Lattice gas on a chain with the infinite-range repulsion 64(1/2)ʳ, altered at short range

Each site of an infinite chain holds at most one classical particle, and every pair at distance r costs V(r) = 64(1/2)ʳ, except that V(1) = 4, V(2) = 4 and V(3) = 4. Bound the least energy per site, E₀, over all configurations of density θ = 2/9, 2/7, 4/11 or 3/5.

Bounds, including those on the terms of a sum, are rounded outwards (lower ones down, upper ones up). Gaps come from the printed bounds.

Number the particles along the chain. The distance from one to its k-th successor is an integer with mean k/θ. If a potential U is convex, Jensen's inequality says that it costs least when that distance takes only the two nearest integers. Summing over k gives Hubbard's lower bound.

Here V = 4, 4, 4, 4, 2, 1, … is not convex, as its second difference is −2 at r = 4. The greatest convex U below V differs from it in U(2) = 17/5, U(3) = 14/5, U(4) = 11/5 and U(5) = 8/5.

Another bound treats distances below R exactly, by a linear program over the frequencies of R-site windows. The positive tail can be dropped, or kept as a convex potential by extending it linearly inwards. For R = 4 the extension is 10, 8 and 6 at r = 1, 2 and 3, which leaves −6, −4 and −2 for the windows. Hubbard's bound on the convex part is then added to theirs.

At θ = 2/9, k = 1 to 2 cost at least (U(4) + U(5))/2 = 1.9 and U(9) = 0.125 per particle. Each further 2 in k adds 9 to the distances, and all those terms add at least 0.00611. The sum, times θ, gives E₀ ≥ 0.45135. The most even pattern, 100010000 repeated, has E ≤ 0.69581. Domains that repeat 100000 on 1/3 and 11000000 on 2/3 of the chain do better, with E ≤ 0.48389. So Hubbard's bound leaves a gap of 6.7% of that energy. The table gives the lower bounds from windows, with their gaps.

R | tail dropped | tail kept
4 | 0 (100%) | −1.97087 (507%)
6 | 0.26666 (45%) | 0.45135 (6.7%)
8 | 0.43055 (11%) | 0.45969 (5.0%)
10 | 0.48263 (0.26%) | 0.47618 (1.6%)

So 0.48263 ≤ E₀ ≤ 0.48389.

At θ = 2/7, k = 1 to 2 cost at least (U(3) + U(4))/2 = 2.5 and U(7) = 0.5 per particle. Each further 2 in k adds 7 to the distances, and all those terms add at least 0.05118. The sum, times θ, gives E₀ ≥ 0.87176. The most even pattern, 1001000 repeated, has E ≤ 1.30034. Repeating 1100000 does better, with E ≤ 0.89539. So Hubbard's bound leaves a gap of 2.6%.

R | tail dropped | tail kept
4 | 0.19047 (79%) | −1.84252 (306%)
6 | 0.57142 (36%) | 0.87176 (2.6%)
8 | 0.85714 (4.3%) | 0.87176 (2.6%)
10 | 0.89285 (0.28%) | 0.88962 (0.64%)

So 0.89285 ≤ E₀ ≤ 0.89539.

At θ = 4/11, k = 1 to 4 cost at least (U(2) + 3U(3))/4 = 2.95, (U(5) + U(6))/2 = 1.3, (3U(8) + U(9))/4 ≥ 0.2187 and U(11) ≥ 0.0312 per particle. Each further 4 in k adds 11 to the distances, and all those terms add at least 0.0057. The sum, times θ, gives E₀ ≥ 1.6384. The most even pattern, 10100100100 repeated, has E ≤ 2.0930. Domains that repeat 111000001100000 on 3/11 and 11100000 on 8/11 of the chain do better, with E ≤ 1.7574. So Hubbard's bound leaves a gap of 6.8%.

R | tail dropped | tail kept
4 | 0.6060 (66%) | −1.3616 (177%)
6 | 1.3181 (25%) | 1.7293 (1.6%)
8 | 1.6363 (6.9%) | 1.7293 (1.6%)
10 | 1.7500 (0.42%) | 1.7424 (0.85%)

So 1.7500 ≤ E₀ ≤ 1.7574.

At θ = 3/5, k = 1 to 3 cost at least (U(1) + 2U(2))/3 = 3.6, (2U(3) + U(4))/3 = 2.6 and U(5) = 1.6 per particle. Each further 3 in k adds 5 to the distances, and all those terms add at least 0.9677. The sum, times θ, gives E₀ ≥ 5.2606. The most even pattern, 11010 repeated, has E ≤ 6.5807. Repeating 111110001111000 does better, with E ≤ 6.2158. So Hubbard's bound leaves a gap of 15%.

R | tail dropped | tail kept
4 | 3.2000 (49%) | 2.9806 (52%)
6 | 5.3000 (15%) | 6.1806 (0.57%)
8 | 6.0000 (3.5%) | 6.1806 (0.57%)
10 | 6.1833 (0.52%) | 6.2035 (0.20%)

So 6.2035 ≤ E₀ ≤ 6.2158.

The linear programs took 0.6 s.